A stack of five layers of electrons and holes

Fermions with the Coulomb interaction fill parallel planes, each with density 1/(πr_s²) and a neutralizing background in that plane, with no tunnelling. In Hartree units, we bound the ground-state energy per particle, ε, for d = 0.4, 1 and 2.

Layer | Height z | Charge | r_s | Flavours | Principal masses
1 | 0 | −1 | 0.8 | 2 | 1
2 | d | 1 | 1 | 2 | 2, 10
3 | 2d | −1 | 1 | 2 | 5
4 | 4d | 1 | 1 | 1 | 1, 5
5 | 5d | −1 | 0.8 | 2 | 5

Bounds on ε are rounded outwards (lower ones down, upper ones up). Gaps and the trial's gain come from the printed numbers.

A layer with ν flavours has kinetic energy at least t = 1/(ν m r_s²), and its Fermi sea has the exchange energy −8/(3π√ν r_s), with m the masses' geometric mean and exchange reduced by the ellipse. From above, each layer is independently a sea, a polarized sea or a crystal (a polarized determinant of Gaussians on a triangular lattice). Let x be its share of the particles.

Layer | Share x | t | Exchange | Best state | Kinetic | Potential
1 | 25/98 | 0.78125 | −0.750 | sea | 0.7813 | −0.7503
2 | 16/98 | 0.11180 | −0.577 | polarized | 0.2236 | −0.8157
3 | 16/98 | 0.10000 | −0.600 | crystal | 0.2519 | −0.9167
4 | 16/98 | 0.44721 | −0.816 | sea | 0.4472 | −0.8157
5 | 25/98 | 0.15625 | −0.750 | crystal | 0.3936 | −1.1459
So Σxt = 0.3468 and ε ≤ −0.449.

From below (Onsager, Lieb–Narnhofer), smear each charge of layer i, and its background, over a ball of radius Rᵢ, and let zᵢⱼ be the layers' distances. By Newton's theorem that can only lower repulsion, and leaves attraction alone if Rᵢ + Rⱼ ≤ zᵢⱼ. The smeared energy is positive, once the self-energies 3x/(5R) are added. A sheet's potential is −2πn|z|, so unsmearing the backgrounds costs xᵢ⟨|zᵢⱼ + h − h′| − zᵢⱼ⟩/r_s,j² for each ordered pair of layers, h and h′ being heights in their balls. Within a layer that's 18xR/(35r_s²). For hollow shells 3/5 and 18/35 become 1/2 and 2/3.

d = 0.4 | 1 | 2 | 3 | 4 | 5
R | 0.244 | 0.156 | 0.244 | 0.18 | 0.22
R/r_s | 0.31 | 0.16 | 0.24 | 0.18 | 0.28
self-energy | 0.6273 | 0.6279 | 0.4015 | 0.5442 | 0.6957
own background | 0.0500 | 0.0131 | 0.0205 | 0.0151 | 0.0451
Opposite charges about touch for 1–2 (0.244 + 0.156 ≤ 0.4), 2–3 (0.156 + 0.244 ≤ 0.4) and 4–5 (0.18 + 0.22 ≤ 0.4). No two layers' balls overlap. So ε ≥ 0.3468 − 2.8966 − 0.1438, which certifies −2.694.

d = 1 | 1 | 2 | 3 | 4 | 5
R | 0.58 | 0.42 | 0.58 | 0.47 | 0.53
R/r_s | 0.73 | 0.42 | 0.58 | 0.47 | 0.66
self-energy | 0.2639 | 0.2332 | 0.1689 | 0.2084 | 0.2888
own background | 0.1189 | 0.0353 | 0.0487 | 0.0395 | 0.1086
Opposite charges about touch for 1–2 (0.58 + 0.42 ≤ 1), 2–3 (0.42 + 0.58 ≤ 1) and 4–5 (0.47 + 0.53 ≤ 1). No two layers' balls overlap. So ε ≥ 0.3468 − 1.1632 − 0.3510, which certifies −1.168.

d = 2 | 1 | 2 | 3 | 4 | 5
R | 0.86 | 1 | 1 | 1.08 | 0.86
R/r_s | 1.1 | 1.0 | 1.0 | 1.1 | 1.1
self-energy | 0.1780 | 0.0980 | 0.0980 | 0.0907 | 0.1780
own background | 0.1763 | 0.0840 | 0.0840 | 0.0907 | 0.1763
Opposite charges about touch for 2–3 (1 + 1 ≤ 2) and 4–5 (1.08 + 0.86 ≤ 2). No two layers' balls overlap. So ε ≥ 0.3468 − 0.6427 − 0.6113, which certifies −0.908.

ε ≥ | d = 0.4 | d = 1 | d = 2
equal shells | −2.325 (R = 0.2) | −1.083 (R = 0.5) | −0.964 (R = 0.76)
unequal shells | −2.254 | −1.076 | −0.956
unequal balls | −2.694 | −1.168 | −0.908
best gap/0.796, the trial's gain over Σxt | 227% | 79% | 58%